Choosing moments to bound the energy of the pentadienyl anion in the Pariser–Parr–Pople model

The neutral parent is C₅H₇, with the SMILES [CH2]C=CC=C. Its five carbons, numbered in that order, have one π orbital each, and the four bonds are 1–2–3–4–5. The Hamiltonian is H = −t Σ hᵢⱼ + U Σ nᵢ↑nᵢ↓ + Σ Vᵢⱼ(nᵢ − 1)(nⱼ − 1), where hᵢⱼ = Σσ (c†ᵢσ cⱼσ + h.c.) hops along a bond. Here t = 2.4 eV and U = 11.26 eV. The geometry is idealized as flat, with bonds of 1.4 Å and 120° angles; 1–2–3–4 and 2–3–4–5 are trans. The last sum has each pair of atoms once. At r Å apart, Vᵢⱼ is Ohno's form U/√(1 + (Ur/14.4)²) rounded to 0.01 eV, which at the shortest distances gives 7.59 eV at 1.40 Å, 5.25 eV at 2.425 Å and 3.67 eV at 3.704 Å.

E₀ is the lowest energy of this finite lattice model with six π electrons. Which of 10 families of constraints raise a lower bound on it most?

Bounds are rounded outwards (lower ones down, upper ones up). Unless stated otherwise, gaps and percentages come from the printed numbers.

The Hückel levels are ±4.157, ±2.400 and 0 eV, so six free electrons close a shell below a gap of 2.400 eV, at a total of −13.11 eV. With the interaction, the best determinant found gives E₀ ≤ 0.7500 eV, and a numerical eigenvector of spin 0 over 100 determinants gives E₀ ≤ 0.1799 eV. Their difference, 0.5701 eV, serves as the correlation energy.

A ground state makes the matrix ⟨A†B⟩ positive semidefinite for A, B in any list of operators, and has ⟨A†(Σnᵢ − 6)⟩ = 0, so the least ⟨H⟩ under these conditions is a lower bound. The first list has 1, cᵢσ, nᵢ, nᵢ↑nᵢ↓, cᵢ↑cᵢ↓, the spins Sᵢ and their adjoints. Averaging over spin rotations and the symmetry (1↔5, 2↔4) leaves 46 unknown moments, and the bound is −2.5984 eV. No state has the optimal moments found. They make atom 2 empty, single and double with probabilities p₀ = 0.000, p₁ = 0.849 and p₂ = 0.151, for which Cauchy–Schwarz limits √(⟨h₁₂⟩² + ⟨h₂₃⟩²) to √(8p₁)(√p₀ + √p₂) = 1.01, yet they have √(1.492² + 1.204²) = 1.92.

At atom 2 the equations of motion are
  [c₂↑, H] = −2.4c₁↑ − 2.4c₃↑ + 11.26n₂↓c₂↑ + φc₂↑,
  [n₂↓c₂↑, H] = 11.26n₂↓c₂↑ + φn₂↓c₂↑ − 2.4(n₂↓c₁↑ − S⁻₂c₁↓ + c†₁↓c₂↑c₂↓) − 2.4(n₂↓c₃↑ − S⁻₂c₃↓ + c†₃↓c₂↑c₂↓),
where φ = 7.59(n₁ − 1) + 7.59(n₃ − 1) + 5.25(n₄ − 1) + 3.67(n₅ − 1) is the potential of the other atoms.
They suggest some of these 10 candidates, each taken together with adjoints, spin-rotated images and i ↔ j:
- Hubbard operators: nᵢ↓cᵢ↑ on the 5 atoms
- spin-flip hops: c†ᵢ↑cⱼ↓ on the 4 bonds
- singlet pairs: cᵢ↑cⱼ↓ − cᵢ↓cⱼ↑ on the 4 bonds
- spin-dressed electrons: Sᶻᵢcⱼ↑ + S⁻ᵢcⱼ↓ on the 4 bonds
- pair-dressed holes: c†ⱼ↓cᵢ↑cᵢ↓ on the 4 bonds
- electron triples: cᵢ↑cᵢ↓cⱼ↑ on the 4 bonds
- spin twists: Sᵢ×Sⱼ on the 4 bonds
- distant spin dressings: Sᶻᵢcₖ↑ + S⁻ᵢcₖ↓ on the 3 pairs i, k two bonds apart
- distant charge dressings: nᵢcₖ↑ on the 3 pairs i, k two bonds apart
- two-site density matrices: ρ ⪰ 0 on the 4 bonds

Each round tries every candidate left. The table gives the share of the remaining gap that it closes, and the best is kept. A row ends when its family is kept. We stop after six rounds. Figures for sets whose bounds aren't printed use unrounded values.

candidate | round 1 | round 2 | round 3 | round 4 | round 5 | round 6
Hubbard operators | 54% | 44%
spin-flip hops | 6% | 10% | 0% | 0% | 0.5% | 0.1%
singlet pairs | 17% | 6% | 0% | 0% | 0.1% | 0.5%
spin-dressed electrons | 0% | 36% | 14% | 33%
pair-dressed holes | 43% | 30% | 7% | 20% | 29%
electron triples | 0% | 0.1% | 0% | 0% | 0% | 19%
spin twists | 0% | 1% | 0% | 0% | 0% | 0%
distant spin dressings | 0% | 0.5% | 7% | 10% | 9% | 13%
distant charge dressings | 5% | 18% | 40%
two-site density matrices | 56%

round | added | moments | largest block | seconds for the kept set | E₀ ≥ | gap/correlation energy
1 | two-site density matrices | 52 | 6 | 0.06 | −1.0532 | 216%
2 | Hubbard operators | 62 | 6 | 0.07 | −0.5168 | 122%
3 | distant charge dressings | 87 | 9 | 0.09 | −0.2369 | 73%
4 | spin-dressed electrons | 140 | 13 | 0.1 | −0.0979 | 49%
5 | pair-dressed holes | 200 | 17 | 0.2 | −0.0183 | 35%
6 | electron triples | 207 | 17 | 0.2 | 0.0187 | 28%

The spin-dressed electrons work together with the two-site density matrices: they raise the bound by under 0.001 eV in round 1, but by 0.443 eV in round 2. Once the Hubbard operators are in, the gain from spin-dressed electrons falls from 0.443 eV to 0.096 eV. Leaving one family out of the final set multiplies its gap by 1.11 (two-site density matrices), 1.50 (Hubbard operators), 2.6 (distant charge dressings), 1.81 (spin-dressed electrons), 1.72 (pair-dressed holes) and 1.23 (electron triples).

Here are some uncertified moments of the optima found, beside the symmetry-averaged trial state's. Some spin correlations are left out.

moment | round 1 | round 2 | round 6 | trial state
⟨n₁⟩ | 1.337 | 1.343 | 1.348 | 1.350
⟨n₂⟩ | 1.046 | 1.020 | 1.002 | 0.980
⟨n₃⟩ | 1.233 | 1.273 | 1.300 | 1.340
⟨n₁↑n₁↓⟩ | 0.368 | 0.383 | 0.393 | 0.395
⟨n₂↑n₂↓⟩ | 0.193 | 0.230 | 0.218 | 0.207
⟨n₃↑n₃↓⟩ | 0.241 | 0.380 | 0.407 | 0.426
⟨h₁₂⟩ | 1.425 | 1.482 | 1.461 | 1.514
⟨h₂₃⟩ | 1.271 | 1.184 | 1.169 | 1.123
⟨S₁·S₂⟩ | – | – | −0.274 | −0.289
⟨S₂·S₃⟩ | – | – | −0.149 | −0.134

With the multipliers checked in interval arithmetic, the families kept give 0.0187 ≤ E₀ ≤ 0.1799 eV. For the plain Hubbard model on the same graph, in units of t, here is the bracket with the first list and Hubbard operators, and the share of it that one more family closes.

model | Hubbard, U = 1t | Hubbard, U = 2t | Hubbard, U = 4t
E₀ ≤ | −3.728 | −2.166 | 0.577
E₀ ≥ | −3.774 | −2.326 | 0.129
spin-flip hops | 0% | 0% | 0%
singlet pairs | 0% | 0% | 0.1%
spin-dressed electrons | 68% | 71% | 75%
pair-dressed holes | 25% | 25% | 24%
electron triples | 0% | 0% | 0%
spin twists | 0% | 0% | 0%
distant spin dressings | 48% | 46% | 41%
distant charge dressings | 24% | 16% | 10%
two-site density matrices | 6% | 26% | 49%